Raising a lower bound with dressed operators: 6 electrons in 5 orbitals of formyl fluoride with its C–H bond stretched to 1.70 Å

Formyl fluoride (CHFO, SMILES O=CF), with its C–H bond stretched from 1.10 to 1.70 Å. Bond lengths in Å: C–F 1.34. We keep 6 electrons in 5 localized RHF/def2-SVP orbitals, and freeze the other 18. Filled in the mean field: 1 = σ(C–F), 2 = σ(C–H), 3 = p(O). Empty: 4 = σ*(C–H), 5 = σ*(C–F).

Let a_p and b_p remove an up and a down electron from orbital p, and E_pq = a_p†a_q + b_p†b_q. Then H = Σ h_pq E_pq + ½ Σ (pq|rs) (E_pq E_rs − δ_qr E_ps) is defined by these rounded integrals, with h_pq = h_qp and (pq|rs) = (qp|rs) = (rs|pq). Any others are set to zero. That can drop small repulsion integrals, apart from their mean field, which we add to h. With that and the rounding, this H is only a model of the active space. Energies are in millihartree.
h11 = −3478, h22 = −2432, h33 = −2472, h44 = −2031, h55 = −2228, h12 = −190, h13 = 100, h14 = 52, h15 = −55, h23 = −126, h24 = −371, h25 = −30, h34 = 17, h35 = 80, h45 = −45
(11|11) = 938, (11|22) = 356, (11|33) = 308, (11|44) = 365, (11|55) = 703, (22|22) = 555, (22|33) = 289, (22|44) = 522, (22|55) = 389, (33|33) = 717, (33|44) = 307, (33|55) = 394, (44|44) = 535, (44|55) = 393, (55|55) = 648
(12|12) = 11, (13|13) = 5, (14|14) = 22, (15|15) = 169, (23|23) = 9, (24|24) = 159, (25|25) = 21, (34|34) = 30, (35|35) = 48, (45|45) = 31
(11|12) = 34, (11|13) = 10, (11|14) = −71, (11|15) = −135, (11|23) = 11, (11|24) = 102, (11|25) = 43, (11|34) = 4, (11|35) = −71, (11|45) = 72, (22|12) = 5, (22|13) = −6, (22|14) = 31, (22|15) = 55, (22|23) = −2, (22|24) = 38, (22|25) = −12, (22|34) = 43, (22|35) = −31, (22|45) = −4, (33|12) = 4, (33|13) = −7, (33|14) = −10, (33|15) = 48, (33|23) = 31, (33|24) = 64, (33|25) = −16, (33|34) = −86, (33|35) = 95, (33|45) = −55, (44|13) = −4, (44|14) = 29, (44|15) = 44, (44|23) = −5, (44|24) = 4, (44|25) = −8, (44|34) = 41, (44|35) = −24, (44|45) = −5, (55|12) = 27, (55|13) = −7, (55|14) = −39, (55|15) = −17, (55|23) = 23, (55|24) = 125, (55|25) = 17, (55|35) = −50, (55|45) = 23
(12|14) = 3, (12|15) = 12, (12|23) = 2, (12|24) = 25, (12|25) = 10, (12|34) = −3, (12|35) = −3, (12|45) = 9, (13|14) = −3, (13|15) = −24, (13|23) = −3, (13|24) = −9, (13|25) = 2, (13|34) = −2, (13|35) = 4, (13|45) = 6, (14|15) = 42, (14|23) = −4, (14|24) = −10, (14|25) = 2, (14|34) = 7, (14|35) = 5, (14|45) = −3, (15|23) = 8, (15|24) = 31, (15|25) = −6, (15|34) = 6, (15|35) = 3, (15|45) = −33, (23|24) = 29, (23|25) = −5, (23|34) = −4, (23|45) = −8, (24|34) = −13, (24|35) = −16, (24|45) = −4, (25|34) = −3, (25|45) = 21, (34|35) = −31, (34|45) = 5, (35|45) = −11

E₀ is the lowest energy of this finite-basis H for 6 electrons with total spin 0. ⟨H⟩ is linear in the moments γ_pq = ⟨E_pq⟩ and Γ(pq|rs) = ⟨E_pq E_rs⟩ − δ_qr γ_ps, the spin-free one- and two-electron reduced density matrices (RDMs). As H is real, we can take the state to be real, with γ_pq = γ_qp and Γ(pq|rs) = Γ(rs|pq) = Γ(qp|sr). Minimizing ⟨H⟩ over all values of the moments that meet a chosen set of necessary conditions is a semidefinite program, and gives a lower bound (the variational 2-RDM method, or bootstrap).

Our operators are the excitations E_pq, the triplet excitations M_pq = √6 b_p†a_q, the singlet pairs S_pq = b_q a_p + b_p a_q, the triplet pairs T_pq = √6 a_q a_p, the hole pairs S† and T†, and c_p = √2 a_p and c†. The square roots only clear fractions. Averaging a state over all directions of its spin leaves γ and Γ unchanged, so we always do so, for trial states too. Then γ and Γ determine the averages of our operators' products, through ⟨a_p†a_q⟩ = γ_pq/2, ⟨a_p†b_r†b_s a_q⟩ = [2Γ(pq|rs) + Γ(ps|rq)]/6 and ⟨a_p†a_r†a_s a_q⟩ = [Γ(pq|rs) − Γ(ps|rq)]/6, and the same with a and b exchanged.

The N-representability conditions that we impose are:
- Sum rules, two for the number of electrons and one for the total spin: Σ γ_pp = 6, Σ_r Γ(pq|rr) = 5γ_pq and Σ_r Γ(pr|rq) = −γ_pq.
- The square O†O has ⟨O†O⟩ ≥ 0 for every real combination O of the operators in a chosen basis, so that their moment matrix ⟨A†B⟩ is positive semidefinite. It has a block for each type of operator, and the constant 1 counts as type E. Complete blocks give the P (S, T), Q (S†, T†) and G (E, M) conditions.

For a cubic operator O, the three-body terms cancel in the anticommutator {O†, O} = O†O + OO†, which we take as its square. So ⟨{O†, O}⟩ ≥ 0 is one more condition on the same moments (Erdahl). Cubic operators in the basis get blocks of their own, with entries ⟨{A†, B}⟩. The blocks Ec and Ma hold the products E_pq c_r (spin 1/2) and M_pq a_r (spin 3/2), and if complete they give the T2 condition. Sc and Ta hold S_pq c_r (spin 1/2) and T_pq a_r (spin 3/2), and give T1. Not all are independent, as S_pq c_r + S_qr c_p + S_rp c_q = 0.

This H is small enough to diagonalize, so we do that first. To make a trial state, we take the main kets of the exact lowest state, and optimize and round their amplitudes. This trial state, which we don't normalize, gives an upper bound. In its kets, pq creates the singlet pair a_p†b_q† + a_q†b_p†, and pp creates a_p†b_p†.
ψ = 1000|11 22 33⟩ − 197|11 33 44⟩ − 67|22 33 55⟩ − 39|11 23 44⟩ − 29|12 33 44⟩ − 26|11 22 44⟩ − 25|11 22 55⟩ + 20|11 22 45⟩ − 20|22 33 45⟩ + 13|33 44 55⟩ − 12|22 33 44⟩ + 11|11 24 35⟩ − 10|11 24 33⟩ + 10|13 22 44⟩ − 10|15 24 33⟩ + 7|11 22 34⟩ − 7|11 33 55⟩ − 6|11 22 35⟩ − 6|12 33 55⟩ + 6|13 22 55⟩ + 5|11 44 55⟩ + 5|13 22 45⟩ + 5|15 22 33⟩ − 4|11 33 45⟩ + 4|14 33 55⟩ + 4|25 33 44⟩ + 3|11 25 34⟩ − 3|11 25 44⟩ + 3|14 22 33⟩ + 3|22 44 55⟩ + 2|11 24 55⟩ + 2|14 25 33⟩ + 2|15 22 44⟩ − 2|15 33 44⟩ + 2|23 44 55⟩ + 2|24 33 55⟩ + |11 35 44⟩ − |13 24 55⟩ − |14 22 55⟩ − |22 35 44⟩
Its energy is U ≈ −10843.893, and its correlation energy, counted from its first ket, is 52. The orbitals hold 1.99, 1.92, 1.99, 0.09 and 0.01 electrons. By the gap we mean U minus the lower bound, and by a gain or loss a rise or fall of the lower bound. We also use E₀ to judge our progress and decide when to stop.

We start with every linear and quadratic operator in the basis. The bound is then −10845.071.

The solver's cost grows with the size of the moment matrix, so here we add dressed operators: fixed combinations of up to 8 terms, each of which takes only one row. To find candidates, we take the matrix that each cubic block would have if it were complete, as 1 − θ times its value at the minimizer plus θ times its value in ψ. We search it for small submatrices with a negative eigenvalue, and round the lowest eigenvectors of the most promising. There are three ways to use each: imposing only its own square, adding it to the basis as one operator, so that it can mix with the others in its block, and adding each of its terms separately. Each way includes the one before. At each step we try each candidate as one operator, and keep the one that gains most. Afterwards we compare the three ways for the winner and a random sample of the others. Choices are made before rounding, and ties or very near ties are broken arbitrarily. Gains, losses and computed bounds follow from the rounded gaps, so a very small gain or loss shows as zero. Moments, matrix entries, weights and other diagnostics are each rounded from unrounded values, so they can disagree in the last digits, or show as zero when small. Numbers are computed in floating point unless they are called proved. Proved bounds are rounded outwards, and the windows between them come from the printed numbers, as do percentages. By the minimizer we mean the optimal moments, taken near their analytic centre if they aren't unique.

The dual solution is a certificate: it writes ⟨H⟩ as the bound plus nonnegative terms, such as weighted squares. A term's slack is its value in ψ, so the slacks add up to the gap and show where the bound, or ψ, falls short. In a tight certificate, an operator's square can therefore have a large weight only if the operator nearly annihilates ψ. A certificate's split into squares isn't unique, so squares that we quote in different places can come from different splits.

Step 1. The gap is 1.178. We try 14 candidates, and show 5.
Terms with most slack, taking at most one from each block: the square of E24 + 0.31 E55 − 0.27 E35 − 0.26 E44 + … with weight 196 has 0.17; the square of M33 + 0.98 M22 + 0.76 M44 − 0.68 M15 + … with weight 23 has 0.17; the square of S55 + 0.14 S45 + 0.14 S24 + 0.11 S44 + … with weight 79 has 0.11.
The minimizer has Γ(33|55) = 0.018 (0.022 in ψ) and Γ(22|55) = 0.0215 (0.0243 in ψ). For A = S25c1, B = S13c5 and C = S35c1,
⟨{A†, A}⟩ = 4 − 2γ11 − 2γ22 − 2γ55 + Γ(11|22) + Γ(11|55) + 2Γ(22|55) + 2Γ(25|52) = 0.0022
⟨{A†, B}⟩ = γ23 − Γ(11|23) − Γ(12|31) − Γ(23|55) − Γ(25|53) = 0.0028, ⟨{B†, B}⟩ = 4 − 2γ11 − 2γ33 − 2γ55 + 2Γ(11|33) + Γ(11|55) + 2Γ(13|31) + Γ(33|55) = 0.0011
⟨{A†, C}⟩ = −2γ23 + Γ(11|23) + 2Γ(23|55) + 2Γ(25|53) = −0.0032, ⟨{B†, C}⟩ = −2 + γ11 + γ33 + γ55 − Γ(11|33) − Γ(13|31) + Γ(15|51) − Γ(33|55) − Γ(35|53) = −0.0007, ⟨{C†, C}⟩ = 4 − 2γ11 − 2γ33 − 2γ55 + Γ(11|33) + Γ(11|55) + 2Γ(33|55) + 2Γ(35|53) = 0.002
So O = A − 0.8B + 0.6C has ⟨{O†, O}⟩ = −0.0040, against 0.0050 in ψ.
θ | O | ⟨{O†, O}⟩ | in ψ | gain from its square | as one operator | as separate terms
0 | E13c5 + 0.6 E31c5 + 0.2 E12c5 − 0.2 E31c4 + 0.2 E54c5 + 0.1 E32c5 − 0.1 E51c3 − 0.1 E53c1 | −0.0045 | 0.0070 | 0.034 | 0.034 | 0.045
0 | M11a4 − 0.5 M33a4 + 0.4 M13a4 + 0.03 M41a2 − 0.03 M41a3 | −0.0060 | 0.0068 | 0.044 | 0.044 | 0.054
0.7 | M33a4 + 0.2 M31a5 + 0.2 M33a5 − 0.04 M42a3 + 0.02 M41a3 + 0.01 M34a5 − 0.01 M52a3 | −0.0042 | 0.00028 | 0.096 | 0.096 | 0.118
0.7 | S55c3 − 0.38 S44c3 + 0.2 S55c2 + 0.06 S11c3 − 0.06 S22c3 − 0.05 S14c3 + 0.014 S11c2 − 0.01 S33c2 | −0.0084 | 0.0019 | 0.068 | 0.068 | 0.081
0 | S25c1 − 0.8 S13c5 + 0.6 S35c1 | −0.0040 | 0.0050 | 0.030 | 0.030 | 0.032
We keep M33a4 + 0.2 M31a5 + 0.2 M33a5 − 0.04 M42a3 + 0.02 M41a3 + 0.01 M34a5 − 0.01 M52a3. To see why M33a4 and M42a3 go together, note that M33a4|11 23 44⟩ = −M42a3|11 22 33⟩. These kets have amplitudes −39 and 1000 in ψ, so they cancel in M33a4 − 0.039 M42a3. Its square averages to 0.0027 in ψ, against 0.011 for M33a4 alone.

Step 2. The gap is 1.082. We try 12 candidates, and show 5.
Slack in each block or other part of the certificate, leaving out any that rounds to zero: E 0.32, M 0.28, S 0.14, S† 0.19, T† 0.14, Ma 0.01.
θ | O | ⟨{O†, O}⟩ | in ψ | gain from its square | as one operator | as separate terms
0 | M41a5 − 0.5 M54a5 − 0.3 M53a5 + 0.2 M41a4 + 0.1 M51a4 + 0.03 M24a5 − 0.03 M34a5 | −0.0086 | 0.0053 | 0.070 | 0.079 | 0.166
0.7 | M54a5 − 0.3 M52a5 + 0.1 M22a4 + 0.06 M12a5 − 0.04 M32a5 − 0.01 M51a2 − 0.01 M52a3 | −0.0039 | 0.00041 | 0.067 | 0.068 | 0.077
0 | S55c3 + 0.5 S45c1 − 0.5 S55c1 + 0.4 S45c3 − 0.1 S44c3 + 0.1 S55c2 + 0.07 S11c3 − 0.03 S33c1 | −0.012 | 0.0063 | 0.084 | 0.084 | 0.100
0 | S55c1 − 0.9 S55c3 − 0.8 S45c1 − 0.7 S45c3 − 0.07 S11c3 + 0.05 S33c1 | −0.012 | 0.012 | 0.037 | 0.037 | 0.039
0.7 | S55c1 + 0.15 S55c2 − 0.1 S44c3 − 0.07 S44c1 + 0.026 S33c1 − 0.02 S22c3 + 0.015 S11c2 − 0.006 S11c3 | −0.0028 | 0.00066 | 0.028 | 0.028 | 0.045
We keep S55c3 + 0.5 S45c1 − 0.5 S55c1 + 0.4 S45c3 − 0.1 S44c3 + 0.1 S55c2 + 0.07 S11c3 − 0.03 S33c1. Note that S55c1|11 22 55⟩ = S33c1|11 22 33⟩. These kets have amplitudes −25 and 1000 in ψ, so they cancel in S55c1 + 0.025 S33c1. Its square averages to 0.0094 in ψ, against 0.014 for S55c1 alone.

Step 3. The gap is 0.998. We try 12 candidates, and show 5.
θ | O | ⟨{O†, O}⟩ | in ψ | gain from its square | as one operator | as separate terms
0 | E25c1 − 0.3 E21c5 + 0.3 E24c1 + 0.12 E44c5 + 0.07 E35c2 + 0.06 E42c1 + 0.05 E32c5 + 0.03 E52c1 | −0.0012 | 0.0043 | 0.007 | 0.007 | 0.011
0 | E25c1 − 0.4 E21c5 + 0.3 E24c1 + 0.14 E44c5 + 0.06 E42c1 + 0.03 E52c1 | −0.00069 | 0.0043 | 0.002 | 0.002 | 0.004
0.7 | M54a5 − 0.3 M52a5 + 0.06 M12a5 − 0.04 M32a5 − 0.01 M51a2 − 0.01 M52a3 | −0.0034 | 0.00037 | 0.066 | 0.072 | 0.082
0 | M54a5 + 0.6 M42a4 − 0.4 M41a5 + 0.4 M51a5 + 0.3 M22a4 | −0.0061 | 0.0050 | 0.039 | 0.040 | 0.048
0 | S25c4 − S45c2 + 0.4 S15c2 − 0.03 S11c2 + 0.03 S33c2 | −0.0048 | 0.0026 | 0.029 | 0.042 | 0.057
We keep M54a5 − 0.3 M52a5 + 0.06 M12a5 − 0.04 M32a5 − 0.01 M51a2 − 0.01 M52a3.

Step 4. The gap is 0.926. We try 10 candidates, and show 5.
The minimizer has Γ(44|55) = 0.008 (0.004 in ψ) and Γ(44|44) = 0.0870 (0.0851 in ψ). For A = M41a5, B = M44a5, C = M11a4 and D = M51a4,
⟨{A†, A}⟩ = 3γ44 − 2Γ(11|44) + Γ(11|55) − Γ(14|41) − Γ(15|51) − 2Γ(44|55) − Γ(45|54) = 0.0091
⟨{A†, B}⟩ = −3Γ(14|44) + Γ(14|55) − Γ(15|54) = 0.0046, ⟨{B†, B}⟩ = 3γ44 − 3Γ(44|44) − Γ(44|55) − 2Γ(45|54) = 0.0035
⟨{A†, C}⟩ = −3Γ(14|54) = 0.0031, ⟨{B†, C}⟩ = Γ(11|45) + 2Γ(14|51) = −0.0012, ⟨{C†, C}⟩ = 3γ11 − 3Γ(11|11) − Γ(11|44) − 2Γ(14|41) = 0.006
⟨{A†, D}⟩ = −3Γ(45|45) = −0.036, ⟨{B†, D}⟩ = 3Γ(15|45) = 0.007, ⟨{C†, D}⟩ = 3γ15 − 3Γ(11|15) − Γ(14|45) − 2Γ(15|44) = −0.004, ⟨{D†, D}⟩ = 3γ55 + Γ(11|44) − 2Γ(11|55) − Γ(14|41) − Γ(15|51) − 2Γ(44|55) − Γ(45|54) = 0.27
So O = A − B − 0.4C + 0.1D has ⟨{O†, O}⟩ = −0.0047, against 0.010 in ψ.
θ | O | ⟨{O†, O}⟩ | in ψ | gain from its square | as one operator | as separate terms
0 | M41a5 − 0.7 M44a5 + 0.1 M51a4 + 0.02 M24a5 | −0.0035 | 0.0061 | 0.015 | 0.036 | 0.044
0.7 | M22a3 + 0.7 M32a3 − 0.5 M43a4 + 0.4 M31a3 + 0.3 M31a2 − 0.1 M12a3 + 0.1 M43a5 | −0.0031 | 0.0011 | 0.044 | 0.048 | 0.086
0 | M41a5 − M44a5 − 0.4 M11a4 + 0.1 M51a4 | −0.0047 | 0.010 | 0.010 | 0.030 | 0.038
0 | M54a5 + 0.6 M32a4 − 0.5 M44a5 + 0.4 M22a4 − 0.3 M11a5 | −0.0011 | 0.0030 | 0.003 | 0.012 | 0.016
0 | S45c2 − 0.7 S25c4 − 0.4 S15c2 + 0.03 S11c2 − 0.03 S33c2 | −0.0044 | 0.0022 | 0.037 | 0.064 | 0.067
We keep S45c2 − 0.7 S25c4 − 0.4 S15c2 + 0.03 S11c2 − 0.03 S33c2. Note that S45c2|11 22 45⟩ = S33c2|11 22 33⟩. These kets have amplitudes 20 and 1000 in ψ, so they cancel in S45c2 − 0.02 S33c2. Its square averages to 0.0049 in ψ, against 0.0079 for S45c2 alone.

Step 5. The gap is 0.862. We try 10 candidates, and show 5.
Terms with most slack: the square of E24 + 0.26 E55 − 0.22 E44 − 0.21 E35 + … with weight 219 has 0.15; the square of S55c3 − 0.78 S45c2 + 0.55 S25c4 + 0.5 S45c1 + … with weight 15 has 0.10; the square of T15† − 0.99 T24† + 0.22 T14† + 0.13 T12† + … with weight 98 has 0.08.
The minimizer has Γ(22|23) = 0.0026 (0.0021 in ψ; coefficient −4 in ⟨H⟩). For A = M22a3, B = M32a3 and C = M31a2,
⟨{A†, A}⟩ = 3γ22 − 3Γ(22|22) − Γ(22|33) − 2Γ(23|32) = 0.0055
⟨{A†, B}⟩ = 3γ23 − 3Γ(22|23) − 3Γ(23|33) = −0.0041, ⟨{B†, B}⟩ = 3γ33 − Γ(22|33) − 2Γ(23|32) − 3Γ(33|33) = 0.0029
⟨{A†, C}⟩ = 3Γ(13|23) = −0.0075, ⟨{B†, C}⟩ = Γ(12|23) − Γ(13|22) + 3Γ(13|33) = 0.0005, ⟨{C†, C}⟩ = 3γ33 + Γ(11|22) − 2Γ(11|33) − Γ(12|21) − Γ(13|31) − 2Γ(22|33) − Γ(23|32) = 0.016
So O = A + 0.9B + 0.4C has ⟨{O†, O}⟩ = −0.0026, against 0.0048 in ψ.
θ | O | ⟨{O†, O}⟩ | in ψ | gain from its square | as one operator | as separate terms
0.7 | M22a3 + 0.8 M32a3 − 0.6 M43a4 + 0.3 M31a2 + 0.3 M31a3 + 0.14 M43a5 − 0.1 M12a3 − 0.1 M41a5 | −0.0036 | 0.0010 | 0.049 | 0.057 | 0.093
0 | M22a3 + 0.9 M32a3 + 0.4 M31a2 | −0.0026 | 0.0048 | 0.015 | 0.019 | 0.021
0 | M41a5 − M44a5 + 0.5 M11a2 − 0.4 M11a4 + 0.2 M51a4 | −0.0052 | 0.012 | 0.015 | 0.028 | 0.034
0 | S44c2 + 0.6 S14c2 + 0.6 S34c2 + 0.4 S15c2 + 0.3 S22c4 − 0.2 S44c3 − 0.1 S44c1 − 0.1 S55c2 | −0.0062 | 0.0065 | 0.015 | 0.046 | 0.089
0 | S44c2 + 0.7 S34c2 + 0.5 S14c2 + 0.4 S22c4 − 0.2 S44c3 − 0.14 S55c2 − 0.1 S44c1 | −0.0043 | 0.0070 | 0.010 | 0.039 | 0.083
We keep M22a3 + 0.8 M32a3 − 0.6 M43a4 + 0.3 M31a2 + 0.3 M31a3 + 0.14 M43a5 − 0.1 M12a3 − 0.1 M41a5. Since M41a5 takes an electron from the nearly empty σ*(C–F), and its adjoint puts an electron into the nearly full σ(C–F), both nearly annihilate ψ, and its square averages to only 0.011 there.

Step 6. The gap is 0.805. We try 10 candidates, and show 5.
θ | O | ⟨{O†, O}⟩ | in ψ | gain from its square | as one operator | as separate terms
0 | M41a5 − 0.6 M44a5 − 0.5 M11a4 + 0.4 M41a4 + 0.1 M51a4 + 0.03 M24a5 | −0.0044 | 0.0055 | 0.010 | 0.026 | 0.048
0.7 | M11a4 + 0.3 M21a5 + 0.2 M13a4 + 0.2 M22a5 + 0.14 M31a4 + 0.035 M41a2 − 0.013 M51a2 − 0.01 M41a3 | −0.0024 | 0.00067 | 0.026 | 0.046 | 0.065
0 | M11a4 + 0.8 M12a4 + 0.6 M22a5 + 0.24 M21a4 − 0.1 M32a5 | −0.0012 | 0.0027 | 0.001 | 0.027 | 0.032
0 | M21a5 − 0.7 M22a5 − 0.5 M51a5 + 0.2 M12a5 + 0.2 M32a5 | −0.00073 | 0.0058 | 0.000 | 0.008 | 0.017
0 | S34c2 + 0.9 S14c2 + 0.8 S15c2 + 0.8 S22c4 + 0.7 S44c2 − 0.1 S55c2 + 0.03 S55c4 | −0.0081 | 0.012 | 0.011 | 0.014 | 0.031
We keep M11a4 + 0.3 M21a5 + 0.2 M13a4 + 0.2 M22a5 + 0.14 M31a4 + 0.035 M41a2 − 0.013 M51a2 − 0.01 M41a3. Note that M11a4|12 33 44⟩ = M41a2|11 22 33⟩. These kets have amplitudes −29 and 1000 in ψ, so they cancel in M11a4 + 0.029 M41a2. Its square averages to 0.0026 in ψ, against 0.0074 for M11a4 alone.

Step 7. The gap is 0.759. We try 6 candidates, and show 4.
Slack by part: E 0.23, M 0.07, S 0.09, S† 0.12, T† 0.10, Ma 0.06, Sc 0.09.
The minimizer has Γ(44|44) = 0.0873 (0.0851 in ψ) and Γ(44|55) = 0.0057 (0.0035 in ψ). For A = M44a5, B = M41a5 and C = M21a4,
⟨{A†, A}⟩ = 3γ44 − 3Γ(44|44) − Γ(44|55) − 2Γ(45|54) = 0.00236
⟨{A†, B}⟩ = −3Γ(14|44) + Γ(14|55) − Γ(15|54) = 0.0043, ⟨{B†, B}⟩ = 3γ44 − 2Γ(11|44) + Γ(11|55) − Γ(14|41) − Γ(15|51) − 2Γ(44|55) − Γ(45|54) = 0.0109
⟨{A†, C}⟩ = Γ(12|45) + 2Γ(15|42) = 0.0195, ⟨{B†, C}⟩ = −3Γ(24|54) = −0.001, ⟨{C†, C}⟩ = 3γ22 − 2Γ(11|22) + Γ(11|44) − Γ(12|21) − Γ(14|41) − 2Γ(22|44) − Γ(24|42) = 0.260
So O = A − 0.4B − 0.1C has ⟨{O†, O}⟩ = −0.00072, against 0.0027 in ψ.
θ | O | ⟨{O†, O}⟩ | in ψ | gain from its square | as one operator | as separate terms
0 | M44a5 − 0.5 M41a5 − 0.2 M32a4 − 0.1 M21a4 + 0.1 M42a5 − 0.1 M51a4 − 0.03 M24a5 | −0.0031 | 0.0033 | 0.025 | 0.051 | 0.099
0.7 | M44a5 − 0.4 M41a5 − 0.23 M32a4 − 0.19 M21a4 − 0.15 M41a4 − 0.04 M51a4 + 0.02 M41a2 − 0.008 M41a3 | −0.0030 | 0.0012 | 0.024 | 0.063 | 0.079
0 | M44a5 − 0.4 M41a5 − 0.1 M21a4 | −0.00072 | 0.0027 | 0.002 | 0.015 | 0.026
0 | M11a2 − M11a3 − 0.7 M11a4 + 0.5 M31a2 + 0.5 M41a4 | −0.0020 | 0.0057 | 0.003 | 0.030 | 0.038
We keep M44a5 − 0.4 M41a5 − 0.23 M32a4 − 0.19 M21a4 − 0.15 M41a4 − 0.04 M51a4 + 0.02 M41a2 − 0.008 M41a3. Since M32a4 puts an electron into the nearly full p(O), and its adjoint puts an electron into the nearly full σ(C–H), both nearly annihilate ψ, and its square averages to only 0.0077 there.

Step 8. The gap is 0.696. We try 5 candidates.
θ | O | ⟨{O†, O}⟩ | in ψ | gain from its square | as one operator | as separate terms
0 | M44a5 + 0.9 M52a4 + 0.4 M41a4 − 0.4 M42a4 + 0.4 M42a5 − 0.2 M53a4 − 0.1 M51a4 − 0.06 M24a5 | −0.0049 | 0.0027 | 0.020 | 0.038 | 0.091
0 | M44a5 + M52a4 + 0.4 M42a5 − 0.2 M53a4 − 0.13 M51a4 − 0.06 M24a5 | −0.0027 | 0.0049 | 0.010 | 0.035 | 0.074
0 | M44a5 + 0.7 M12a4 − 0.2 M52a4 − 0.13 M43a5 + 0.09 M23a4 | −0.00017 | 0.0029 | 0.000 | 0.009 | 0.025
0 | S55c1 + 0.4 S25c1 + 0.2 S24c1 + 0.15 S55c2 − 0.1 S44c1 + 0.05 S11c4 + 0.02 S11c2 + 0.02 S33c1 | −0.0019 | 0.0027 | 0.013 | 0.021 | 0.037
0 | S55c1 + 0.3 S25c1 + 0.15 S55c2 − 0.1 S44c1 + 0.02 S33c1 + 0.015 S11c2 | −0.00092 | 0.0026 | 0.004 | 0.018 | 0.024
We keep M44a5 + 0.9 M52a4 + 0.4 M41a4 − 0.4 M42a4 + 0.4 M42a5 − 0.2 M53a4 − 0.1 M51a4 − 0.06 M24a5. Note that (M42a5)†|11 33 44⟩ = −(M24a5)†|11 22 33⟩. These kets have amplitudes −197 and 1000 in ψ, so they cancel in the adjoint of M42a5 − 0.2 M24a5. Its square averages to 0.041 in ψ, against 0.26 for M42a5 alone.

Step 9. The gap is 0.658. We try 5 candidates.
θ | O | ⟨{O†, O}⟩ | in ψ | gain from its square | as one operator | as separate terms
0 | M22a5 − 0.8 M12a4 − 0.2 M32a5 − 0.16 M12a5 − 0.1 M23a4 − 0.1 M42a5 − 0.03 M51a2 + 0.01 M52a3 | −0.0020 | 0.0018 | 0.011 | 0.029 | 0.085
0 | M22a5 − 0.8 M12a4 − 0.2 M32a5 − 0.16 M12a5 − 0.1 M23a4 − 0.06 M42a5 − 0.03 M51a2 | −0.0016 | 0.0017 | 0.007 | 0.018 | 0.067
0.7 | M22a5 − 0.9 M12a4 − 0.2 M32a5 − 0.16 M12a5 − 0.09 M23a4 − 0.055 M42a5 − 0.036 M51a2 + 0.01 M52a3 | −0.0027 | 0.0011 | 0.014 | 0.032 | 0.085
0 | S55c1 + 0.2 S13c5 + 0.2 S45c2 + 0.15 S55c2 − 0.1 S44c1 + 0.02 S11c2 + 0.02 S11c4 + 0.02 S33c1 | −0.0013 | 0.0020 | 0.012 | 0.038 | 0.041
0 | S55c1 + 0.15 S55c2 − 0.09 S44c1 + 0.02 S33c1 + 0.014 S11c2 | −0.00064 | 0.0016 | 0.004 | 0.026 | 0.028
We keep S55c1 + 0.2 S13c5 + 0.2 S45c2 + 0.15 S55c2 − 0.1 S44c1 + 0.02 S11c2 + 0.02 S11c4 + 0.02 S33c1.

Step 10. The gap is 0.620. We try 2 candidates.
θ | O | ⟨{O†, O}⟩ | in ψ | gain from its square | as one operator | as separate terms
0 | M11a4 + 0.7 M21a5 − 0.4 M11a2 − 0.2 M31a5 + 0.14 M21a4 + 0.1 M12a5 − 0.02 M51a2 | −0.0012 | 0.0013 | 0.005 | 0.030 | 0.050
0 | M11a4 + 0.6 M21a5 − 0.4 M11a2 + 0.2 M22a5 + 0.15 M21a4 + 0.06 M12a5 − 0.02 M51a2 | −0.00062 | 0.0013 | 0.002 | 0.019 | 0.042
We keep M11a4 + 0.7 M21a5 − 0.4 M11a2 − 0.2 M31a5 + 0.14 M21a4 + 0.1 M12a5 − 0.02 M51a2.

Step 11. The gap is 0.590. We try 5 candidates.
Terms with most slack: the square of E24 + 0.32 E15 + 0.21 E42 − 0.2 E35 + … with weight 194 has 0.10; the square of T24† − 0.9 T15† − 0.18 T14† − 0.17 T12† + … with weight 91 has 0.06; the square of S55c1 + 0.8 S45c2 − 0.57 S55c3 − 0.46 S25c4 + … with weight 17 has 0.06.
θ | O | ⟨{O†, O}⟩ | in ψ | gain from its square | as one operator | as separate terms
0 | M22a5 − 0.5 M12a4 − 0.5 M23a5 − 0.26 M32a5 − 0.2 M12a5 − 0.1 M42a5 − 0.07 M23a4 − 0.03 M51a2 | −0.0013 | 0.0014 | 0.007 | 0.019 | 0.053
0 | M12a4 + M44a5 + 0.1 M23a4 + 0.07 M42a5 − 0.04 M51a4 + 0.02 M51a2 | −0.0010 | 0.0012 | 0.002 | 0.021 | 0.042
0 | S44c2 − 0.6 S45c2 + 0.1 S35c2 − 0.1 S55c2 + 0.04 S33c2 + 0.03 S22c1 + 0.03 S22c3 + 0.02 S13c2 | −0.0026 | 0.0021 | 0.004 | 0.017 | 0.050
0 | S44c2 − 0.8 S45c2 − 0.1 S55c2 + 0.04 S33c2 + 0.03 S22c1 + 0.03 S22c3 | −0.0017 | 0.0027 | 0.001 | 0.017 | 0.030
0.7 | S45c2 − 0.8 S44c2 − 0.6 S25c4 + 0.07 S55c2 − 0.045 S33c2 − 0.025 S22c3 + 0.02 S11c2 − 0.02 S22c1 | −0.0039 | 0.00089 | 0.011 | 0.016 | 0.043
We keep M12a4 + M44a5 + 0.1 M23a4 + 0.07 M42a5 − 0.04 M51a4 + 0.02 M51a2.

Step 12. The gap is 0.569. We try 5 candidates, and show 4.
θ | O | ⟨{O†, O}⟩ | in ψ | gain from its square | as one operator | as separate terms
0 | M41a5 − 0.9 M51a5 + 0.4 M53a5 + 0.3 M11a3 + 0.3 M43a5 + 0.1 M51a4 + 0.04 M24a5 + 0.01 M41a3 | −0.0019 | 0.0018 | 0.005 | 0.016 | 0.050
0 | M41a5 − M51a5 + 0.5 M53a5 + 0.3 M11a3 + 0.3 M43a5 + 0.1 M51a4 + 0.04 M24a5 | −0.0016 | 0.0022 | 0.003 | 0.015 | 0.043
0 | S44c2 − 0.7 S45c2 + 0.2 S35c2 − 0.07 S55c2 + 0.04 S33c2 + 0.03 S22c1 + 0.03 S22c3 | −0.0017 | 0.0020 | 0.002 | 0.024 | 0.041
0.7 | S45c2 − 0.8 S44c2 − 0.6 S25c4 + 0.07 S55c2 − 0.046 S33c2 − 0.025 S22c3 + 0.02 S11c2 − 0.02 S22c1 | −0.0033 | 0.00090 | 0.010 | 0.016 | 0.039
We keep S44c2 − 0.7 S45c2 + 0.2 S35c2 − 0.07 S55c2 + 0.04 S33c2 + 0.03 S22c1 + 0.03 S22c3.

Step 13. The gap is 0.545. We try 3 candidates.
Slack by part: E 0.14, M 0.04, S 0.04, S† 0.08, T† 0.08, Ma 0.12, Sc 0.05.
θ | O | ⟨{O†, O}⟩ | in ψ | gain from its square | as one operator | as separate terms
0 | M21a5 − 0.4 M51a5 + 0.37 M21a4 + 0.2 M22a5 − 0.074 M41a2 + 0.03 M41a3 − 0.015 M51a2 + 0.01 M14a5 | −0.00048 | 0.0010 | 0.001 | 0.013 | 0.058
0 | M21a5 + 0.36 M21a4 − 0.24 M51a5 + 0.2 M22a5 − 0.07 M41a2 + 0.027 M41a3 − 0.015 M51a2 | −0.00024 | 0.00075 | 0.000 | 0.015 | 0.051
0.7 | S45c1 − 0.6 S15c4 + 0.5 S44c1 + 0.4 S45c3 − 0.4 S55c1 + 0.1 S22c1 − 0.06 S23c1 − 0.025 S33c1 | −0.0025 | 0.00073 | 0.005 | 0.018 | 0.040
We keep S45c1 − 0.6 S15c4 + 0.5 S44c1 + 0.4 S45c3 − 0.4 S55c1 + 0.1 S22c1 − 0.06 S23c1 − 0.025 S33c1.

Step 14. The gap is 0.527. We try 6 candidates, and show 5.
θ | O | ⟨{O†, O}⟩ | in ψ | gain from its square | as one operator | as separate terms
0 | M22a4 − 0.2 M21a5 − 0.2 M32a4 + 0.2 M42a4 − 0.08 M23a4 − 0.03 M41a2 + 0.03 M42a3 | −0.00080 | 0.00018 | 0.016 | 0.023 | 0.052
0 | M22a4 − 0.3 M21a5 − 0.2 M23a4 + 0.2 M42a4 − 0.03 M41a2 | −0.00048 | 0.00038 | 0.006 | 0.014 | 0.028
0.7 | M22a4 + 0.17 M42a4 − 0.15 M21a5 + 0.04 M21a4 + 0.04 M42a3 − 0.036 M41a2 + 0.004 M52a3 | −0.00075 | 0.00010 | 0.015 | 0.020 | 0.047
0.7 | M22a4 − 0.2 M21a5 + 0.2 M42a4 + 0.037 M42a3 − 0.028 M41a2 + 0.004 M52a3 | −0.00076 | 0.00011 | 0.015 | 0.021 | 0.044
0 | S25c4 + 0.1 S12c4 + 0.05 S44c1 − 0.03 S22c5 − 0.02 S33c4 − 0.01 S11c2 + 0.01 S33c2 | −0.00032 | 0.00057 | 0.001 | 0.015 | 0.024
We keep M22a4 − 0.2 M21a5 − 0.2 M32a4 + 0.2 M42a4 − 0.08 M23a4 − 0.03 M41a2 + 0.03 M42a3.

Step 15. The gap is 0.504. We try 1 candidate.
θ | O | ⟨{O†, O}⟩ | in ψ | gain from its square | as one operator | as separate terms
0 | S55c1 − 0.73 S55c3 − 0.4 S24c5 + 0.3 S25c1 − 0.056 S11c3 + 0.05 S11c4 + 0.03 S33c1 + 0.01 S11c2 | −0.00018 | 0.0017 | 0.000 | 0.010 | 0.034
We keep S55c1 − 0.73 S55c3 − 0.4 S24c5 + 0.3 S25c1 − 0.056 S11c3 + 0.05 S11c4 + 0.03 S33c1 + 0.01 S11c2.

Step 16. The gap is 0.494. We try 2 candidates.
θ | O | ⟨{O†, O}⟩ | in ψ | gain from its square | as one operator | as separate terms
0 | M51a5 + 0.7 M41a4 + 0.5 M11a5 − 0.5 M21a5 + 0.4 M31a5 + 0.06 M42a5 + 0.013 M41a2 + 0.01 M51a2 | −0.00015 | 0.0029 | 0.000 | 0.009 | 0.034
0 | S14c5 + 0.85 S45c2 − 0.6 S13c5 − 0.55 S55c1 − 0.2 S44c2 − 0.02 S33c2 − 0.018 S22c1 − 0.013 S12c3 | −0.00060 | 0.0016 | 0.001 | 0.012 | 0.026
We keep S14c5 + 0.85 S45c2 − 0.6 S13c5 − 0.55 S55c1 − 0.2 S44c2 − 0.02 S33c2 − 0.018 S22c1 − 0.013 S12c3.

Step 17. The gap is 0.482. We try 1 candidate.
θ | O | ⟨{O†, O}⟩ | in ψ | gain from its square | as one operator | as separate terms
0 | M11a5 + 0.2 M41a5 + 0.16 M12a5 + 0.14 M31a5 + 0.04 M51a4 + 0.017 M51a2 − 0.01 M51a3 + 0.008 M41a2 | −0.00017 | 0.00055 | 0.001 | 0.012 | 0.050
We keep M11a5 + 0.2 M41a5 + 0.16 M12a5 + 0.14 M31a5 + 0.04 M51a4 + 0.017 M51a2 − 0.01 M51a3 + 0.008 M41a2.

Step 18. The gap is 0.470. We try 1 candidate.
θ | O | ⟨{O†, O}⟩ | in ψ | gain from its square | as one operator | as separate terms
0 | M32a3 + 0.5 M22a3 − 0.34 M43a4 + 0.3 M32a4 + 0.13 M31a2 − 0.1 M12a3 + 0.07 M43a5 + 0.04 M53a4 | −0.000075 | 0.00057 | 0.001 | 0.013 | 0.059
We keep M32a3 + 0.5 M22a3 − 0.34 M43a4 + 0.3 M32a4 + 0.13 M31a2 − 0.1 M12a3 + 0.07 M43a5 + 0.04 M53a4.

With 18 dressed operators, the bound is −10844.350 and the gap is 0.457. We stop here to keep the program small. The operators' squares alone would leave a gap of 0.719, and their separate terms (68 operators) would leave 0.184.
For comparison, a greedy search with up to 18 plain operators, which also adds many operators at once and prunes them, picks these, with the gap after each: M11a5, M13a5, M21a4, M21a5, M24a5, M31a5, M32a5, M41a2, M41a5, M51a2, M51a3, M51a4 and M51a5 → 0.852; M34a5 → 0.815; M11a3 → 0.784; M14a5 → 0.756; M21a2 → 0.733; M22a5 → 0.710.

Completing every cubic block would leave a gap of 0.041.

The sum-of-squares certificate for the conditions that we chose, rounded to rational numbers and verified in exact arithmetic, proves E₀ ≥ −10844.350. These are some of its main squares:
weight | operator | slack
427 | E15 + 0.16 E14 + 0.12 E24 − 0.1 E35 + … | 0.033
263 | S11† − 0.24 S15† + 0.13 S12† − 0.11 S14† + … | 0.014
239 | S33† + 0.26 S35† − 0.22 S34† + 0.18 S23† + … | 0.008
175 | E24 + 0.2 E42 + 0.18 E55 − 0.17 E35 + … | 0.079
95 | S22† + 0.19 S44† + 0.1 S12† + 0.1 S34† + … | 0.010
66 | S55 + 0.32 S44 − 0.13 S15 − 0.08 S24 + … | 0.028

With the trial state, we have proved −10844.350 ≤ E₀ ≤ −10843.893, a window of 0.457, or 0.88% of ψ's correlation energy. Our earlier diagonalization gave E₀ ≈ −10843.933, so the lower bound is off by 0.417 and the upper by 0.040.